H₆⁵⁺ as a trigonal prism: a lower bound from the local energy of a combination of Slater functions

An electron moves around these fixed nuclei, with positions (x, y, z) in bohr:
  1: charge 1 at (0.58, 0, 0.5)
  2: charge 1 at (−0.29, 0.5, 0.5)
  3: charge 1 at (−0.29, −0.5, 0.5)
  4: charge 1 at (0.58, 0, −0.5)
  5: charge 1 at (−0.29, 0.5, −0.5)
  6: charge 1 at (−0.29, −0.5, −0.5)
E is the ground-state energy. In atomic units, without the constant repulsion between the nuclei, H = −∇²/2 + V, where V is the sum over the nuclei of −(charge)/(distance from the nucleus). Write Δ for ∇².
A variational calculation with many Gaussians gives E ≈ −5.4291 (computed). The task is to prove a lower bound without a basis set.

Terms that are alike share a coefficient, and are written as sums:
  Σ is over all the nuclei
  Σ_K is over the pairs (1, 2), (1, 3), (2, 3), (4, 5), (4, 6) and (5, 6), 1.0 apart
  Σ_L is over the pairs (1, 4), (2, 5) and (3, 6), 1.0 apart
  Σ_M is over the pairs (1, 5), (1, 6), (2, 4), (2, 6), (3, 4) and (3, 5), 1.4 apart
  Σ_T is over the triples (1, 2, 3) and (4, 5, 6)
  Σ_U is over the triples (1, 2, 4), (1, 3, 4), (2, 1, 5), (2, 3, 5), (3, 1, 6), (3, 2, 6), (4, 5, 1), (4, 6, 1), (5, 4, 2), (5, 6, 2), (6, 4, 3) and (6, 5, 3)
Inside a sum, a, b and d are the electron's distances from the first, second and third nucleus. So |∇a| = 1 and Δa = 2/a, and c = ∇a·∇b is the cosine of the angle between the directions to the two nuclei. Also r² = x² + y² + z².

For a positive function P, which may have cusps but no kink across a surface, the local energy of φ = P is
  W = Hφ/φ = V − ΔP/(2P).
For any state ψ, integration by parts gives ⟨ψ|H − W|ψ⟩ = ∫|∇ψ − ψ∇φ/φ|²/2 ≥ 0, so E ≥ inf W (Barta's inequality). If P is a linear combination of fixed functions, W ≥ a given bound is one linear constraint on the coefficients for each point, so the best bound comes from linear programs, and needs no integrals. Only a few constraints are active. Adding a multiple of f to P changes W at the rate ((V − W)f − Δf/2)/P. The sum of these rates, weighted by the active constraints' Lagrange multipliers, is the rate at which the best bound starts to change, so it gives the coefficient's sign. The exception is an f that outgrows P far away, as a negative coefficient would then make P negative. Limits are for ε → 0⁺. Where W diverges, the constraint is that its leading coefficient is not negative, and the rates are those of that coefficient. The rates use the printed coefficients. Multipliers and optimized values are only computed. The multipliers add up to 1, apart from those where W diverges, and negligible ones are left out. “Proved” means that P > 0 and W ≥ the bound were verified for all configurations by interval arithmetic on boxes, with 1/r as a coordinate far away, and with each pole bounded through its coefficient. Proved bounds are rounded down, and the gaps and their percentages come from the bounds and E as printed.

Far away, W tends to −k²/2 if P falls off as exp(−kr), so the bound can only approach E if k ≤ √(−2E) ≈ 3.30. Start with equal orbitals on all the nuclei, P = Σ(exp(−2.8a)). At a nucleus, W has a pole with coefficient 2.8/P minus the charge. For one nucleus of each kind:
  nucleus 1: P ≈ 1.219, coefficient 1.297
No pole is negative, and E ≥ −8.2 is proved, which leaves a gap of 2.8 to the computed E. W is lowest at (0, 0, 0), 0.76 from nuclei 2, 3, 5 and 6, which is constraint (1).

Each new term comes from a scan of simple ones, with exponents and constants sized from the variational calculation. Every candidate in turn is added, with all the coefficients roughly optimized, and is set aside if that fails or makes them very large. One of the rest is picked by how close its bound comes to the computed E, with a penalty for a long formula. The other candidates shown are sampled afterwards, favouring those that gain, but leaving out any that beat it or nearly tie. Pairs of the candidates shown are tried too, though some may be skipped. A pair is kept only if it looks clearly better than those tried that include the term picked and have no tiny coefficient. The search also tries dropping a term that it added earlier. These tries are reported only when they are adopted.

Round 1. About 80 candidates are tried for a term βf, including these:
  f = Σ_K((a + b)² exp(−1.4a − 1.4b)), Δf = Σ_K((4(a + b)/a − 2.8(a + b)²/a + 4(a + b)/b − 2.8(a + b)²/b + 4(1 + c) − 11.2(1 + c)(a + b) + 3.92(1 + c)(a + b)²) exp(−1.4a − 1.4b)). It outgrows P far away, so β ≥ 0.
  f = Σ_K(exp(−2.8a − 1.4b) + exp(−1.4a − 2.8b)), Δf = Σ_K((−5.6/a − 2.8/b + 1.96(5 + 4c)) exp(−2.8a − 1.4b) + (−2.8/a − 5.6/b + 1.96(5 + 4c)) exp(−1.4a − 2.8b)).
  f = exp(−4√(2 + r²)), Δf = (16r²/(2 + r²) + 4r²/((2 + r²)√(2 + r²)) − 12/√(2 + r²)) exp(−4√(2 + r²)).
  f = Σ_K(ab exp(−2a − 2b)), Δf = Σ_K((2a/b + 2b/a − 8a − 8b + 2c + 8ab − 4ac − 4bc + 8abc) exp(−2a − 2b)).
  f = Σ_M(b² exp(−2.8a) + a² exp(−2.8b)), Δf = Σ_M((6 − 5.6b²/a + 7.84b² − 11.2bc) exp(−2.8a) + (6 − 5.6a²/b + 7.84a² − 11.2ac) exp(−2.8b)). It outgrows P far away, so β ≥ 0.
  f = Σ_L((a − b)² exp(−1.4a − 1.4b)), Δf = Σ_L((4(a − b)/a − 2.8(a − b)²/a − 4(a − b)/b − 2.8(a − b)²/b + 4(1 − c) + 3.92(1 + c)(a − b)²) exp(−1.4a − 1.4b)).
With all the coefficients optimized again:
  f | rate at (1) | best β | bound
  Σ_K((a + b)² exp(−1.4a − 1.4b)) | 3.4 | 0.71 | −7.51
  Σ_K(exp(−2.8a − 1.4b) + exp(−1.4a − 2.8b)) | 0.20 | 5.2 | −7.87
  exp(−4√(2 + r²)) | 0.022 | 450 | −5.88
  Σ_K(ab exp(−2a − 2b)) | 0.76 | 4.0 | −6.54
  Σ_M(b² exp(−2.8a) + a² exp(−2.8b)) | −12 | no gain (meaning under about 1% of what is left to gain)
  Σ_L((a − b)² exp(−1.4a − 1.4b)) | −0.85 | −1.5 | −7.30
Keep exp(−4√(2 + r²)), so that P = Σ(exp(−2.8a)) + β exp(−4√(2 + r²)).
With β = 450, E ≥ −5.88 is proved, which leaves a gap of 0.45.
At the optimum, the active constraints are:
  (1) (−0.1, 0.2, 0.6), 0.37 from nucleus 2: multiplier 0.61
  (2) (1.1, 1.9, 0), 2.0 from nuclei 1, 2, 4 and 5: multiplier 0.39

Round 2. About 70 candidates are tried for a term γf, including these:
  f = Σ_U(abd exp(−0.94a − 0.94b − 0.94d)).
  f = Σ_M(exp(−0.56a − 2.24b) + exp(−2.24a − 0.56b)), Δf = Σ_M((−1.12/a − 4.48/b + 0.3136(17 + 8c)) exp(−0.56a − 2.24b) + (−4.48/a − 1.12/b + 0.3136(17 + 8c)) exp(−2.24a − 0.56b)).
  f = Σ_M((a² − b²) exp(−4a) + (b² − a²) exp(−4b)), Δf = Σ_M((−24a + 8b²/a + 16a² − 16b² + 16bc) exp(−4a) + (8a²/b − 24b − 16a² + 16ac + 16b²) exp(−4b)).
  f = Σ_L(exp(−2a − 2b)), Δf = Σ_L((−4/a − 4/b + 8 + 8c) exp(−2a − 2b)).
  f = Σ_M((a − b) exp(−2.8a) + (b − a) exp(−2.8b)), Δf = Σ_M((2/a − 2/b − 11.2 + 5.6b/a + 7.84a − 7.84b + 5.6c) exp(−2.8a) + (−2/a + 2/b − 11.2 + 5.6a/b − 7.84a + 7.84b + 5.6c) exp(−2.8b)).
  f = Σ_K(ab exp(−5a − 5b)), Δf = Σ_K((2a/b + 2b/a − 10a(2 + c) − 10b(2 + c) + 2c + 50ab(1 + c)) exp(−5a − 5b)).
  f = Σ_K((a − b) exp(−2.8a) + (b − a) exp(−2.8b)), Δf = Σ_K((2/a − 2/b − 11.2 + 5.6b/a + 7.84a − 7.84b + 5.6c) exp(−2.8a) + (−2/a + 2/b − 11.2 + 5.6a/b − 7.84a + 7.84b + 5.6c) exp(−2.8b)).
With all the coefficients optimized again:
  f | rates at (1), (2) | weighted sum | best γ | bound
  Σ_U(abd exp(−0.94a − 0.94b − 0.94d)) | −0.68, 27 | 10 | no gain
  Σ_M(exp(−0.56a − 2.24b) + exp(−2.24a − 0.56b)) | −0.030, 0.75 | 0.27 | 3.2 | −5.82
  Σ_M((a² − b²) exp(−4a) + (b² − a²) exp(−4b)) | 2.3, 0.47 | 1.6 | 0.081 | −5.72
  Σ_L(exp(−2a − 2b)) | −0.12, −0.052 | −0.093 | −0.27 | −5.86
  Σ_M((a − b) exp(−2.8a) + (b − a) exp(−2.8b)) | 1.1, 0.22 | 0.76 | 0.18 | −5.74
  Σ_K(ab exp(−5a − 5b)) | 0.013, −0.000014 | 0.0079 | 9.8 | −5.84
  Σ_K((a − b) exp(−2.8a) + (b − a) exp(−2.8b)) | 2.6, −0.083 | 1.6 | 0.10 | −5.78
Some of their pairs, including the one that looked best, as γf + δg:
  f | g | best γ, δ | bound
  Σ_M((a² − b²) exp(−4a) + (b² − a²) exp(−4b)) | Σ_K((a − b) exp(−2.8a) + (b − a) exp(−2.8b)) | 0.064, 0.073 | −5.62
  Σ_L(exp(−2a − 2b)) | Σ_K(ab exp(−5a − 5b)) | −0.13, 8.7 | −5.83
  Σ_M((a − b) exp(−2.8a) + (b − a) exp(−2.8b)) | Σ_K((a − b) exp(−2.8a) + (b − a) exp(−2.8b)) | 0.12, 0.070 | −5.57
  Σ_M((a² − b²) exp(−4a) + (b² − a²) exp(−4b)) | Σ_M((a − b) exp(−2.8a) + (b − a) exp(−2.8b)) | 0.058, 0.044 | −5.71
Keep Σ_M((a − b) exp(−2.8a) + (b − a) exp(−2.8b)) and Σ_K((a − b) exp(−2.8a) + (b − a) exp(−2.8b)), so that P = Σ(exp(−2.8a)) + β exp(−4√(2 + r²)) + γ Σ_M((a − b) exp(−2.8a) + (b − a) exp(−2.8b)) + δ Σ_K((a − b) exp(−2.8a) + (b − a) exp(−2.8b)).
With δ = 0.07, γ = 0.124 and β = 176, E ≥ −5.568 is proved, which leaves a gap of 0.14.
At the optimum, the active constraints are:
  (1) (0, 0, 0.7), 0.61 from nuclei 1, 2 and 3: multiplier 0.4
  (2) (−0.38, 0.65, 0), 0.53 from nuclei 2 and 5: multiplier 0.41
  (3) (−0.38, 0.66, 0.56), 0.19 from nucleus 2: multiplier 0.11
  (4) (−1.9, 0, 0), 1.8 from nuclei 2, 3, 5 and 6: multiplier 0.08

Round 3. So far k = 2.8. Try other values in P = Σ(exp(−ka)) + β exp(−4√(2 + r²)) + γ Σ_M((a − b) exp(−ka) + (b − a) exp(−kb)) + δ Σ_K((a − b) exp(−ka) + (b − a) exp(−kb)), optimizing the coefficients for each:
  k = 2.3: −5.898
  k = 2.6: −5.618
  k = 2.8: −5.566
  k = 3: −5.758
  k = 3.2: −6.115
So k stays at 2.8.

Round 4. About 70 candidates are tried for a term ηf, including these:
  f = z² exp(−2.8√(0.5 + r²))/(0.5 + r²), Δf = (2/(0.5 + r²) − 19.6z²/((0.5 + r²)√(0.5 + r²)) − 14z²/(0.5 + r²)² + 7.84r²z²/(0.5 + r²)² + 14r²z²/((0.5 + r²)²√(0.5 + r²)) + 8r²z²/(0.5 + r²)³) exp(−2.8√(0.5 + r²)).
  f = Σ_M(exp(−2a − 2b)), Δf = Σ_M((−4/a − 4/b + 8 + 8c) exp(−2a − 2b)).
  f = Σ_L((a + b)² exp(−1.4a − 1.4b)), Δf = Σ_L((4(a + b)/a − 2.8(a + b)²/a + 4(a + b)/b − 2.8(a + b)²/b + 4(1 + c) − 11.2(1 + c)(a + b) + 3.92(1 + c)(a + b)²) exp(−1.4a − 1.4b)). It outgrows P far away, so η ≥ 0.
  f = Σ_M(exp(−5a − 5b)), Δf = Σ_M((−10/a − 10/b + 50 + 50c) exp(−5a − 5b)).
  f = Σ_K((a + b) exp(−1.4a − 1.4b)), Δf = Σ_K((2/a − 2.8(a + b)/a + 2/b − 2.8(a + b)/b − 5.6(1 + c) + 3.92(1 + c)(a + b)) exp(−1.4a − 1.4b)). It outgrows P far away, so η ≥ 0.
  f = Σ_K(b exp(−2.8a) + a exp(−2.8b)), Δf = Σ_K((2/b − 5.6b/a + 7.84b − 5.6c) exp(−2.8a) + (2/a − 5.6a/b + 7.84a − 5.6c) exp(−2.8b)). It outgrows P far away, so η ≥ 0.
With all the coefficients optimized again:
  f | rates at (1), (2), (3), (4) | weighted sum | best η | bound
  z² exp(−2.8√(0.5 + r²))/(0.5 + r²) | 0.21, −0.069, −0.020, −0.021 | 0.052 | 0.91 | −5.539
  Σ_M(exp(−2a − 2b)) | −0.17, −0.0065, −0.18, −0.14 | −0.10 | −0.23 | −5.551
  Σ_L((a + b)² exp(−1.4a − 1.4b)) | −0.0291, −1.24, −2.59, 11.8 | 0.14 | no gain
  Σ_M(exp(−5a − 5b)) | −0.0072, −0.0075, −0.010, −0.000040 | −0.0071 | −5.8 | −5.532
  Σ_K((a + b) exp(−1.4a − 1.4b)) | 0.055, −0.071, −0.95, 3.2 | 0.14 | no gain
  Σ_K(b exp(−2.8a) + a exp(−2.8b)) | −4.6, 0.50, 15, 3.6 | 0.30 | no gain
Keep Σ_M(exp(−5a − 5b)), so that P = Σ(exp(−2.8a)) + β exp(−4√(2 + r²)) + γ Σ_M((a − b) exp(−2.8a) + (b − a) exp(−2.8b)) + δ Σ_K((a − b) exp(−2.8a) + (b − a) exp(−2.8b)) + η Σ_M(exp(−5a − 5b)).
With η = −6, δ = 0.071, γ = 0.128 and β = 147, E ≥ −5.535 is proved, which leaves a gap of 0.11.
At the optimum, the active constraints are:
  (1) (−0.01, 0, 0.85), 0.67 from nuclei 2 and 3: multiplier 0.47
  (2) (−0.3, 0.52, 0), 0.50 from nuclei 2 and 5: multiplier 0.42
  (3) (−0.2, 0.4, 0.2), 0.33 from nucleus 2: multiplier 0.07
  (4) (−1.8, 0, 0), 1.7 from nuclei 2, 3, 5 and 6: multiplier 0.04
  (5) (ε − 0.29, 0.5, 0.5), on nucleus 2: the coefficient of 1/ε in W, multiplier 0.45

Round 5. About 70 candidates are tried for a term ζf, including these:
  f = Σ_L(exp(−0.56a − 2.24b) + exp(−2.24a − 0.56b)), Δf = Σ_L((−1.12/a − 4.48/b + 0.3136(17 + 8c)) exp(−0.56a − 2.24b) + (−4.48/a − 1.12/b + 0.3136(17 + 8c)) exp(−2.24a − 0.56b)).
  f = Σ_M(exp(−2.8a − 1.4b) + exp(−1.4a − 2.8b)), Δf = Σ_M((−5.6/a − 2.8/b + 1.96(5 + 4c)) exp(−2.8a − 1.4b) + (−2.8/a − 5.6/b + 1.96(5 + 4c)) exp(−1.4a − 2.8b)).
  f = Σ_T(exp(−0.94a − 0.94b − 0.94d)).
  f = Σ_M(ab exp(−1.4a − 1.4b)), Δf = Σ_M((2a/b + 2b/a − 2.8a(2 + c) − 2.8b(2 + c) + 2c + 3.92ab(1 + c)) exp(−1.4a − 1.4b)). It outgrows P far away, so ζ ≥ 0.
With all the coefficients optimized again:
  f | rates at (1), (2), (3), (4), (5) | weighted sum | best ζ | bound
  Σ_L(exp(−0.56a − 2.24b) + exp(−2.24a − 0.56b)) | −0.72, 0.69, 0.32, 0.20, 0.54 | 0.22 | 0.13 | −5.519
  Σ_M(exp(−2.8a − 1.4b) + exp(−1.4a − 2.8b)) | −0.55, 0.19, 0.68, −0.31, 0.45 | 0.059 | no gain
  Σ_T(exp(−0.94a − 0.94b − 0.94d)) | 0.46, −0.20, −0.11, 0.016, −0.039 | 0.11 | 0.38 | −5.515
  Σ_M(ab exp(−1.4a − 1.4b)) | 0.24, −0.28, −0.70, 4.7, −0.64 | −0.15 | no gain
Keep Σ_T(exp(−0.94a − 0.94b − 0.94d)), so that P = Σ(exp(−2.8a)) + β exp(−4√(2 + r²)) + γ Σ_M((a − b) exp(−2.8a) + (b − a) exp(−2.8b)) + δ Σ_K((a − b) exp(−2.8a) + (b − a) exp(−2.8b)) + η Σ_M(exp(−5a − 5b)) + ζ Σ_T(exp(−0.94a − 0.94b − 0.94d)).
With ζ = 0.4, η = −6, δ = 0.02, γ = 0.158 and β = 156, E ≥ −5.518 is proved, which leaves a gap of 0.089.
At the optimum, the active constraints are:
  (1) (−0.43, 0.73, 0.92), 0.50 from nucleus 2: multiplier 0.34
  (2) (−0.28, 0.47, 0), 0.50 from nuclei 2 and 5: multiplier 0.26
  (3) (−1.7, 0, 0), 1.6 from nuclei 2, 3, 5 and 6: multiplier 0.18
  (4) (0, 0, 1), 0.76 from nuclei 2 and 3: multiplier 0.13
  (5) (−0.2, 0.4, 0.2), 0.33 from nucleus 2: multiplier 0.09

Round 6. The term Σ_K((a − b) exp(−2.8a) + (b − a) exp(−2.8b)) now adds little, as the others alone can reach −5.518.
Drop it, so that P = Σ(exp(−2.8a)) + β exp(−4√(2 + r²)) + γ Σ_M((a − b) exp(−2.8a) + (b − a) exp(−2.8b)) + η Σ_M(exp(−5a − 5b)) + ζ Σ_T(exp(−0.94a − 0.94b − 0.94d)).
With ζ = 0.53, η = −6, γ = 0.167 and β = 160, E ≥ −5.519 is proved, which leaves a gap of 0.090.
At the optimum, the active constraints are:
  (1) (−0.35, 0.59, 1.04), 0.55 from nucleus 2: multiplier 0.47
  (2) (−0.28, 0.47, 0), 0.50 from nuclei 2 and 5: multiplier 0.29
  (3) (−1.7, 0, 0), 1.6 from nuclei 2, 3, 5 and 6: multiplier 0.13
  (4) (−0.2, 0.4, 0.2), 0.33 from nucleus 2: multiplier 0.07
  (5) (−0.3, 0, 0.9), 0.64 from nuclei 2 and 3: multiplier 0.04

Round 7. About 70 candidates are tried for a term δf, including these:
  f = Σ_K((a + b) exp(−1.4a − 1.4b)). It outgrows P far away, so δ ≥ 0.
  f = Σ_L((a − b)² exp(−1.4a − 1.4b)).
  f = Σ_L(b² exp(−2.8a) + a² exp(−2.8b)), Δf = Σ_L((6 − 5.6b²/a + 7.84b² − 11.2bc) exp(−2.8a) + (6 − 5.6a²/b + 7.84a² − 11.2ac) exp(−2.8b)). It outgrows P far away, so δ ≥ 0.
  f = Σ_K(b² exp(−2.8a) + a² exp(−2.8b)), Δf = Σ_K((6 − 5.6b²/a + 7.84b² − 11.2bc) exp(−2.8a) + (6 − 5.6a²/b + 7.84a² − 11.2ac) exp(−2.8b)). It outgrows P far away, so δ ≥ 0.
  f = Σ_M(exp(−2.8a − 1.4b) + exp(−1.4a − 2.8b)).
  f = Σ_T(abd exp(−0.94a − 0.94b − 0.94d)).
  f = Σ(exp(−2.8a)/(1 + a)), Δf = Σ((−5.6/(a(1 + a)) + 7.84/(1 + a) − 2/(a(1 + a)²) + 5.6/(1 + a)² + 2/(1 + a)³) exp(−2.8a)).
With all the coefficients optimized again:
  f | rates at (1), (2), (3), (4), (5) | weighted sum | best δ | bound
  Σ_K((a + b) exp(−1.4a − 1.4b)) | 1.8, −0.40, 2.4, −0.78, 1.0 | 1.0 | 0.017 | −5.511
  Σ_L((a − b)² exp(−1.4a − 1.4b)) | 0.33, −1.0, −0.13, −0.48, 0.047 | −0.18 | −0.22 | −5.497
  Σ_L(b² exp(−2.8a) + a² exp(−2.8b)) | 6.5, −3.4, 2.8, −3.3, 2.1 | 2.3 | 0.012 | −5.508
  Σ_K(b² exp(−2.8a) + a² exp(−2.8b)) | 3.9, −2.1, 8.8, −3.4, −4.1 | 2.0 | 0.0017 | −5.516
  Σ_M(exp(−2.8a − 1.4b) + exp(−1.4a − 2.8b)) | −0.48, 0.25, −0.29, 0.59, −0.49 | −0.17 | −0.085 | −5.510
  Σ_T(abd exp(−0.94a − 0.94b − 0.94d)) | 0.26, −0.17, 2.3, −0.27, 0.023 | 0.35 | 0.0053 | −5.517
  Σ(exp(−2.8a)/(1 + a)) | −0.090, −0.84, −0.27, −0.42, −0.70 | −0.38 | −0.046 | −5.501
Keep Σ_L((a − b)² exp(−1.4a − 1.4b)), so that P = Σ(exp(−2.8a)) + β exp(−4√(2 + r²)) + γ Σ_M((a − b) exp(−2.8a) + (b − a) exp(−2.8b)) + η Σ_M(exp(−5a − 5b)) + ζ Σ_T(exp(−0.94a − 0.94b − 0.94d)) + δ Σ_L((a − b)² exp(−1.4a − 1.4b)).
With δ = −0.2, ζ = 0.9, η = −3, γ = 0.15 and β = 142, E ≥ −5.499 is proved, which leaves a gap of 0.070.
At the optimum, the active constraints are:
  (1) (−1.6, 0, 0), 1.5 from nuclei 2, 3, 5 and 6: multiplier 0.33
  (2) (−0.7, 0, 0.65), 0.66 from nuclei 2 and 3: multiplier 0.27
  (3) (−0.45, 0.77, 0.87), 0.49 from nucleus 2: multiplier 0.25
  (4) (−0.26, 0.28, 0.18), 0.39 from nucleus 2: multiplier 0.15

Round 8. About 70 candidates are tried for a term κf, including these:
  f = Σ_M(ab exp(−1.4a − 1.4b)). It outgrows P far away, so κ ≥ 0.
  f = Σ_L((a + b)² exp(−1.4a − 1.4b)). It outgrows P far away, so κ ≥ 0.
  f = Σ(a³ exp(−2.8a)), Δf = Σ((12a − 22.4a² + 7.84a³) exp(−2.8a)). It outgrows P far away, so κ ≥ 0.
  f = Σ_L(exp(−2.8b)/(1 + a) + exp(−2.8a)/(1 + b)), Δf = Σ_L((−5.6/(a(1 + b)) + 7.84/(1 + b) − 2/(b(1 + b)²) + 5.6c/(1 + b)² + 2/(1 + b)³) exp(−2.8a) + (−5.6/(b(1 + a)) + 7.84/(1 + a) − 2/(a(1 + a)²) + 5.6c/(1 + a)² + 2/(1 + a)³) exp(−2.8b)).
  f = Σ_L(exp(−2.8b)/(2 + a) + exp(−2.8a)/(2 + b)), Δf = Σ_L((−5.6/(a(2 + b)) + 7.84/(2 + b) − 2/(b(2 + b)²) + 5.6c/(2 + b)² + 2/(2 + b)³) exp(−2.8a) + (−5.6/(b(2 + a)) + 7.84/(2 + a) − 2/(a(2 + a)²) + 5.6c/(2 + a)² + 2/(2 + a)³) exp(−2.8b)).
  f = Σ(exp(−2.8a)/(2 + a)), Δf = Σ((−5.6/(a(2 + a)) + 7.84/(2 + a) − 2/(a(2 + a)²) + 5.6/(2 + a)² + 2/(2 + a)³) exp(−2.8a)).
  f = Σ(a exp(−2.8a)), Δf = Σ((2/a − 11.2 + 7.84a) exp(−2.8a)). It outgrows P far away, so κ ≥ 0.
With all the coefficients optimized again:
  f | rates at (1), (2), (3), (4) | weighted sum | best κ | bound
  Σ_M(ab exp(−1.4a − 1.4b)) | 3.1, 0.46, 0.62, −0.40 | 1.2 | 0.013 | −5.490
  Σ_L((a + b)² exp(−1.4a − 1.4b)) | 6.9, 0.97, 1.7, −1.3 | 2.8 | 0.0056 | −5.490
  Σ(a³ exp(−2.8a)) | 6.5, 0.071, 0.18, −0.65 | 2.1 | 0.0049 | −5.492
  Σ_L(exp(−2.8b)/(1 + a) + exp(−2.8a)/(1 + b)) | −0.24, −0.41, 0.090, −0.088 | −0.18 | −0.080 | −5.489
  Σ_L(exp(−2.8b)/(2 + a) + exp(−2.8a)/(2 + b)) | −0.12, −0.22, 0.16, −0.15 | −0.082 | −0.19 | −5.488
  Σ(exp(−2.8a)/(2 + a)) | −0.16, −0.28, 0.31, −0.39 | −0.11 | −0.25 | −5.478
  Σ(a exp(−2.8a)) | 1.2, 0.54, 1.2, −0.27 | 0.80 | 0.034 | −5.484
Keep Σ(exp(−2.8a)/(2 + a)), so that P = Σ(exp(−2.8a)) + β exp(−4√(2 + r²)) + γ Σ_M((a − b) exp(−2.8a) + (b − a) exp(−2.8b)) + η Σ_M(exp(−5a − 5b)) + ζ Σ_T(exp(−0.94a − 0.94b − 0.94d)) + δ Σ_L((a − b)² exp(−1.4a − 1.4b)) + κ Σ(exp(−2.8a)/(2 + a)).
With κ = −0.25, δ = −0.2, ζ = 0.9, η = −0.8, γ = 0.129 and β = 134.9, E ≥ −5.48 is proved, which leaves a gap of 0.051.

In all, P = Σ(exp(−2.8a)) + 134.9 exp(−4√(2 + r²)) + 0.129 Σ_M((a − b) exp(−2.8a) + (b − a) exp(−2.8b)) − 0.8 Σ_M(exp(−5a − 5b)) + 0.9 Σ_T(exp(−0.94a − 0.94b − 0.94d)) − 0.2 Σ_L((a − b)² exp(−1.4a − 1.4b)) − 0.25 Σ(exp(−2.8a)/(2 + a))
gives E ≥ −5.48. The gap is 0.94% of the binding energy, −E.